Casimir bounds for spins 2 on a 9-site fragment of the face-centred cubic lattice

All 9 sites have spin s = 2. H = Σ J Sᵢ·Sⱼ over 18 bonds:
J = 2 on 2–4, 2–6, 5–7, 5–9, 7–9
J = 1 on 1–2, 1–4, 1–5, 2–3, 2–5, 2–7, 3–6, 3–7, 4–5, 4–6, 4–8, 6–7, 6–8
Bound E₀, the lowest of its 1,953,125 energies, by splitting H into solvable pieces.

Bounds are rounded outwards (lower ones down, upper ones up). Gaps, the slack and its shares come from the printed numbers.

If H is a sum of pieces, E₀ is at least the sum of their lowest eigenvalues. S(A) sums the spins on the sites A, so S(A)² = Σ s(s+1) + 2Σ Sᵢ·Sⱼ. Two such spins of sizes a and b, coupled to c (written a ⊗ b → c), have S(A)·S(B) = [c(c+1) − a(a+1) − b(b+1)]/2. Images are under (1 3)(4 6)(5 7).

Minimizing each bond, E₀ ≥ −13×2×(2 + 1) − 5×2×2×(2 + 1) = −138. That would need S₂·S(1,3…7) = −6×6 = −36, below its minimum −26.

A star is a site with some of its neighbours. A linear program shares the couplings among stars:
  S₂·S(1,3…7) ≥ −2×(12 + 1) = −26
  0.5 S₄·S(1,2,5,6,8) ≥ −0.5×2×(10 + 1) = −11; likewise S₆·S(2,3,4,7,8)
  0.5 S₄·S(1,2,5,8) ≥ −0.5×2×(8 + 1) = −9; likewise S₆·S(2,3,7,8)
  S₅·S(1,7,9) ≥ −2×(6 + 1) = −14; likewise S₇·S(3,5,9)
  S₉·S(5,7) ≥ −2×(4 + 1) = −10
Pairs in several pieces get their full J: 2×0.5 = 1 on 1–4, 4–5, 4–6, 4–8; 1 + 2×0.5 = 2 on 2–4; 2×1 = 2 on 5–7, 5–9 (and pairs equivalent by symmetry). So E₀ ≥ −26 − 2×11 − 2×9 − 2×14 − 10 = −104. No weights do better: ⟨Sᵢ·Sⱼ⟩ = −5 on 1–2, 1–4, 2–3, 3–6, 4–8, 5–7, 5–9, 6–8, 7–9; −4 on 1–5, 2–4, 2–5, 2–6, 2–7, 3–7, 4–5, 4–6, 6–7 obeys all such inequalities at this energy. But it makes S(1,2,4,5)² = 24 + 2×(−2×5 − 4×4) = −28, below its minimum 0.

Adding triangles and tetrahedra:
  0.5 S(1,2,4,5)² ≥ 0; likewise S(2,3,6,7)²
  0.5 S(2,4,6)² ≥ 0
  S(5,7,9)² ≥ 0
  S₈·S(4,6) ≥ −2×(4 + 1) = −10
Pairs in several pieces get their full J: 2×1 = 2 on 2–4 (and pairs equivalent by symmetry). Subtract the squares' s(s+1) terms, 8.5×6 = 51. So E₀ ≥ −10 − 51 = −61. Bicliques such as S(2,4)·S(1,5,6) gain nothing.

S(A)², S(B)² and S(A)·S(B) commute, so mixed pieces are solvable too, bonded or not:
  0.9 S₅·S(1,2,4,7,9) + 0.225 S(1,2,4,7,9)² is least at 2 ⊗ 4 → 2: 0.9×(−10) + 0.225×20 = −4.5 [2 images]
  −0.45 S(5,9)·S(2,3,6) + 0.16 S(5,9)² + 0.2 S(2,3,6)² is least at 4 ⊗ 4 → 8: −0.45×16 + 0.16×20 + 0.2×20 = 0 [2 images]
  0.1 S₅·S(1,2,4) + 0.075 S(1,2,4)² is least at 2 ⊗ 2 → 0: 0.1×(−6) + 0.075×6 = −0.15 [2 images]
  S₂·S(4,6) + 0.25 S(4,6)² is least at 2 ⊗ 4 → 2: (−10) + 0.25×20 = −5
  S₈·S(4,6) + 0.25 S(4,6)² is least at 2 ⊗ 4 → 2: (−10) + 0.25×20 = −5
  0.33 S₉·S(5,7) + 0.1 S(5,7)² is least at 2 ⊗ 3 → 1: 0.33×(−8) + 0.1×12 = −1.44
Pairs in several pieces get their full J: 0.45 + 0.4 + 0.15 = 1 on 1–2, 1–4; 0.9 + 0.1 = 1 on 1–5, 4–5; 0.45 − 0.45 = 0 on 1–7, 1–9, 4–7, 4–9; 1 + 0.45 + 0.4 + 0.15 = 2 on 2–4; 0.9 + 0.45 + 0.1 − 0.45 = 1 on 2–5; 2×0.45 − 2×0.45 = 0 on 2–9; 2×0.5 = 1 on 4–6; 2×0.9 + 0.2 = 2 on 5–7; 0.9 + 0.45 + 0.33 + 0.32 = 2 on 5–9 (and pairs equivalent by symmetry). Subtract the squares' s(s+1) terms, 5.74×6 = 34.44. So E₀ ≥ −2×4.5 − 2×0.15 − 5 − 5 − 1.44 − 34.44 = −55.18.

Any state's mean energy bounds E₀ from above. A collinear state with 3, 4, 5, 6 down frustrates 1–2, 2–7, 3–6, 4–5, 4–6, 7–9 and gives −4×8 − 8×4 + 5×4 + 8 = −36. In a coupled state Sᵢ acts as gᵢS(A) (projection theorem), with g = 1 at first. Joining A to B adds the energy K times the product S(A)·S(B), where K = Σ J gᵢgⱼ over the bonds between them:
  Align S(2,8) to 4: g = 1/2.
  Align S(3,5) to 4: g = 1/2.
  Align S(4,6) to 4: g = 1/2, inner bonds 1×4 = 4.
  S₇ with S₉, 2 ⊗ 2 → 2: product (6 − 6 − 6)/2 = −3, K = 2, energy −6; g scales by 1/2 and 1/2.
  S₁ with S(7,9), 2 ⊗ 2 → 4: product (20 − 6 − 6)/2 = 4, K = 0, energy 0; g scales by 1/2 and 1/2.
  S(1,7,9) with S(3,5), 4 ⊗ 4 → 0: product (0 − 20 − 20)/2 = −20, K = 1×(1/2)×(1/2) + 1×(1/4)×(1/2) + 2×2×(1/4)×(1/2) = 0.875, energy −17.5.
  S(2,8) with S(4,6), 4 ⊗ 4 → 0: product (0 − 20 − 20)/2 = −20, K = 2×2×(1/2)×(1/2) + 2×1×(1/2)×(1/2) = 1.5, energy −30.
So E₀ ≤ 4 − 6 − 17.5 − 30 = −49.5, with S = 0.

method | certified E₀ | relative gap to −51.815
18 bonds | ≥ −138.000 | 166%
+ 171 stars | ≥ −104.000 | 101%
+ 14 triangles and tetrahedra | ≥ −61.000 | 18%
+ 23 bicliques | ≥ −61.000 | 18%
9 pieces as above | ≥ −55.180 | 6.5%
best mixed pieces found (0.5 s) | ≥ −54.751 | 5.7%
SDP, ⟨O†O⟩ ≥ 0 for O linear in the spins (21 moments, <0.1 s) | ≥ −60.001 | 16%
SDP, O quadratic (372 moments, 0.2 s) | ≥ −52.795 | 1.9%
collinear | ≤ −36.000 | 31%
coupled | ≤ −49.500 | 4.5%
matrix-product state (80 multiplets kept, S = 2, 3 s) | ≤ −51.815 | 0

Uncertified ⟨Sᵢ·Sⱼ⟩, averaged over images, in the matrix-product state (coupled state in brackets): 0.16 (0.00) on 1–2, −0.79 (0.00) on 1–4, −4.54 (−3.75) on 1–5, −4.86 (−5.00) on 2–4, −0.24 (0.00) on 2–5, 0.19 (0.00) on 4–5, 3.61 (4.00) on 4–6, −4.84 (−5.00) on 4–8, −2.08 (−2.50) on 5–7, −2.93 (−2.75) on 5–9. The last split's slack, −51.815 + 55.18 = 3.365, divides among its pieces by how far their means in that state (from unrounded correlations) exceed their minima:
piece | mean | minimum | share with images
−0.45 S(5,9)·S(2,3,6) + 0.16 S(5,9)² + 0.2 S(2,3,6)² | 0.78 | 0 | 46%
0.9 S₅·S(1,2,4,7,9) + 0.225 S(1,2,4,7,9)² | −4.064 | −4.5 | 26%
0.1 S₅·S(1,2,4) + 0.075 S(1,2,4)² | 0.07 | −0.15 | 13%
0.33 S₉·S(5,7) + 0.1 S(5,7)² | −1.15 | −1.44 | 9%
S₈·S(4,6) + 0.25 S(4,6)² | −4.87 | −5 | 4%
S₂·S(4,6) + 0.25 S(4,6)² | −4.922 | −5 | 2%